Free energy of the Ising model with couplings of both signs on the pyrochlore lattice with two types of bond

The infinite pyrochlore lattice has sites A, B, C and D in each cell (x,y,z). With a bare letter meaning cell 0, the bonds of type 1 are the translates of A–C, A–C(0,−1,0), A–D, A–D(0,0,−1), B–C, B–C(1,−1,0), B–D and B–D(1,0,−1); those of type 2 are the translates of A–B, A–B(−1,0,0), C–D and C–D(0,1,−1). Each site has a spin + or −, and δᵢⱼ is 1 for equal spins and 0 otherwise. The Boltzmann weight has a factor (6/5)^δᵢⱼ for each bond of type 1 and (1/3)^δᵢⱼ for each bond of type 2. Up to a shift of the energy's zero, that is H = −ΣJσᵢσⱼ with βJ₁ = 0.091 and βJ₂ = −0.549. Z sums these weights on a box of N sites with free boundaries. Bound p = lim (ln Z)/N, which is −βf per site.

Bounds are rounded outwards (lower ones down, upper ones up). Gaps and percentages come from the printed numbers.

Give the states +, − independent probabilities (3/4, 1/4) on A and C; (1/4, 3/4) on B and D. By Gibbs–Bogoliubov, p is at least any state's entropy plus its mean log weight, here 0.5623 + ln(6/5) + (3/8) ln(1/3), so p ≥ 0.3326.

Order the sites by z, then y, then x, then letter, and write the weight as a product of one factor W per site, which depends on that site and on a few earlier ones, its shield. Summing over the last site turns its W into a number R(shield), and so on backwards, so each site multiplies Z by between min R and max R. Moving a positive factor from some sites in one W to their translates in another leaves p unchanged, and can make R more even. Each site is numbered 0, and its shield 1, 2, … is the first k of its list.
A: B(−1,0,0), C(0,−1,0), D(0,0,−1), D(0,1,−1), C(1,−1,0), D(1,0,−1), D(1,1,−1), C(2,−1,0), D(2,0,−1), D(−1,0,0)
B: A, C(1,−1,0), D(1,0,−1), D(0,1,−1), D(1,1,−1), C(2,−1,0), D(2,0,−1), D(2,1,−1), C(3,−1,0), D(3,0,−1)
C: B, A, D(0,1,−1), D(0,2,−1), D(−1,2,−1), D(1,1,−1), C(−1,0,0), D(−1,1,−1), D(−1,0,0), D(1,−1,0)
D: C, B, A, D(−1,0,0), D(1,−1,0), D(0,−1,0), D(1,1,−1), D(2,−1,0), D(−1,−1,0), D(−2,0,0)
Shield states are listed up to reversing all spins.

With nothing moved, only the sites that interact with site 0 matter.
A: W = (6/5)^(δ₀₂ + δ₀₃) · (1/3)^δ₀₁, so R(+++) = 12/25 + 1 = 37/25, R(++−) = R(+−+) = 2/5 + 6/5 = 8/5, R(+−−) = 1/3 + 36/25 = 133/75.
B: W = (6/5)^(δ₀₂ + δ₀₃) · (1/3)^δ₀₁, so R(+++) = 12/25 + 1 = 37/25, R(++−) = R(+−+) = 2/5 + 6/5 = 8/5, R(+−−) = 1/3 + 36/25 = 133/75.
C: W = (6/5)^(δ₀₁ + δ₀₂) · (1/3)^δ₀₃, so R(+++) = 12/25 + 1 = 37/25, R(++−) = 36/25 + 1/3 = 133/75, R(+−+) = R(+−−) = 2/5 + 6/5 = 8/5.
D: W = (6/5)^(δ₀₂ + δ₀₃) · (1/3)^δ₀₁, so R(+++) = 12/25 + 1 = 37/25, R(++−) = R(+−+) = 2/5 + 6/5 = 8/5, R(+−−) = 1/3 + 36/25 = 133/75.
Hence 37/25 × 37/25 × 37/25 × 37/25 ≤ e^(4p) ≤ 133/75 × 133/75 × 133/75 × 133/75, and 0.392 ≤ p ≤ 0.573.

At k = 3, move factors from 1,2 of A to 0,2 of B; 1,3 of A to 0,3 of B; 2,3 of A to 0,3 of C; 2,3 of D to 0,1 of B; 1,2 of D to 0,1 of C and 1,3 of D to 0,2 of C.
A: W = (6/5)^(δ₀₂ + δ₀₃) · (1/3)^δ₀₁ · (11/10)^(δ₁₂ + δ₁₃) · (53/54)^δ₂₃, so R(+++) = 0.570 + 1.188 = 1.758, R(++−) = R(+−+) = 0.440 + 1.320 = 1.760, R(+−−) = 0.327 + 1.413 = 1.740.
B: W = (6/5)^(δ₀₂ + δ₀₃) · (1/3)^δ₀₁ · (10/11)^(δ₀₂ + δ₀₃) · (54/53)^δ₀₁, so R(+++) = 0.404 + 1 = 1.404, R(++−) = R(+−+) = 0.370 + 1.091 = 1.461, R(+−−) = 0.340 + 1.190 = 1.530.
C: W = (6/5)^(δ₀₁ + δ₀₂) · (1/3)^δ₀₃ · (54/53)^δ₀₃ · (10/11)^(δ₀₁ + δ₀₂), so R(+++) = 0.404 + 1 = 1.404, R(++−) = 1.190 + 0.340 = 1.530, R(+−+) = R(+−−) = 0.370 + 1.091 = 1.461.
D: W = (6/5)^(δ₀₂ + δ₀₃) · (1/3)^δ₀₁ · (53/54)^δ₂₃ · (11/10)^(δ₁₂ + δ₁₃), so R(+++) = 0.570 + 1.188 = 1.758, R(++−) = R(+−+) = 0.440 + 1.320 = 1.760, R(+−−) = 0.327 + 1.413 = 1.740.
Hence, rounding outwards, 1.740 × 1.404 × 1.404 × 1.740 ≤ e^(4p) ≤ 1.760 × 1.530 × 1.530 × 1.760, and 0.446 ≤ p ≤ 0.496.

At k = 4, move factors from 1,2 of A to 0,2 of B; 1,3 of A to 0,3 of B; 1,4 of B to 0,4 of A; 2,3 of C to 0,4 of A; 1,3 of C to 0,4 of B; 2,3 of D to 0,1 of B; 1,2 of D to 0,1 of C and 1,3 of D to 0,2 of C.
A: W = (6/5)^(δ₀₂ + δ₀₃) · (1/3)^δ₀₁ · (21/19)^(δ₁₂ + δ₁₃) · (37/36)^δ₀₄ · (21/22)^δ₀₄, so R(++++) = 0.575 + 1.222 = 1.797, R(+++−) = 0.5864 + 1.1985 ≈ 1.785, R(++−+) = R(+−++) = 0.434 + 1.326 = 1.760, R(++−−) = R(+−+−) = 0.442 + 1.301 = 1.743, R(+−−+) = 0.327 + 1.440 = 1.767, R(+−−−) = 0.333 + 1.413 = 1.746.
B: W = (6/5)^(δ₀₂ + δ₀₃) · (1/3)^δ₀₁ · (19/21)^(δ₀₂ + δ₀₃) · (36/37)^δ₁₄ · (21/22)^δ₀₄ · (72/71)^δ₀₁, so R(++++) = 0.370 + 0.973 = 1.343, R(+++−) = 0.398 + 0.955 = 1.353, R(++−+) = R(+−++) = 0.341 + 1.056 = 1.397, R(++−−) = R(+−+−) = 0.367 + 1.036 = 1.403, R(+−−+) = 0.314 + 1.147 = 1.461, R(+−−−) = 0.338 + 1.125 = 1.463.
C: W = (6/5)^(δ₀₁ + δ₀₂) · (1/3)^δ₀₃ · (22/21)^(δ₁₃ + δ₂₃) · (11/12)^(δ₀₁ + δ₀₂), so R(++++) = R(+++−) = 0.4427 + 1.0975 ≈ 1.540, R(++−+) = R(++−−) = 1.210 + 0.333 = 1.543, and otherwise R = 1.537.
D: W = (6/5)^(δ₀₂ + δ₀₃) · (1/3)^δ₀₁ · (71/72)^δ₂₃ · (12/11)^(δ₁₂ + δ₁₃), so R(++++) = R(+++−) = 0.563 + 1.174 = 1.737, R(+−−+) = R(+−−−) = 0.329 + 1.420 = 1.749, and otherwise R = 1.745.
Hence, rounding outwards, 1.743 × 1.343 × 1.536 × 1.736 ≤ e^(4p) ≤ 1.797 × 1.464 × 1.544 × 1.749, and 0.457 ≤ p ≤ 0.491.

Next, arbitrary moved factors are optimized for each side separately, the lower one by a local search. The upper bound is then the Markov entropy decomposition, which replaces the entropy per site by that of a site given its shield. Gaps are relative to Δ = p − 0.3262, the gain over uniformly random states, which is 0.146 at the midpoint of the best bounds.
k | shield states | p ≥ | p ≤ | gap/Δ | time
3 | 16 | 0.466 | 0.478 | 8.2% | 0.1 s
4 | 32 | 0.4676 | 0.4764 | 6.0% | 0.2 s
5 | 64 | 0.4684 | 0.4756 | 4.9% | 0.2 s
6 | 128 | 0.4697 | 0.4743 | 3.2% | 0.3 s
7 | 256 | 0.4708 | 0.4732 | 1.6% | 0.4 s
8 | 512 | 0.4711 | 0.4730 | 1.3% | 0.7 s
9 | 1,024 | 0.4714 | 0.4727 | 0.89% | 2 s
10 | 2,048 | 0.47170 | 0.47243 | 0.50% | 4 s

The Bethe approximation, 0.4783, lies 4.0% of Δ above the best upper bound. At k = 8, the upper bound is 0.573 with nothing moved, no better with one-site factors and 0.4730 with pairs, as with all factors.

The local distribution that attains the k = 10 upper bound has, uncertified, ⟨δᵢⱼ⟩ = 0.513 on type 1 and ⟨δᵢⱼ⟩ = 0.253 on type 2, against 0.500 and 0.375 in the product state. With the weight (1/3)^(δᵢⱼ) changed to w^(δᵢⱼ), the bounds on p are these.
w | product state ≥ | k = 8 ≥ | k = 8 ≤
1/8 | 0.198 | 0.2996 | 0.3014
1/5 | 0.227 | 0.3644 | 0.3667
1/4 | 0.257 | 0.4056 | 0.4079
1/3 | 0.332 | 0.4711 | 0.4730
2/5 | 0.417 | 0.5207 | 0.5223
1/2 | 0.528 | 0.5909 | 0.5920
2/3 | 0.672 | 0.69827 | 0.69870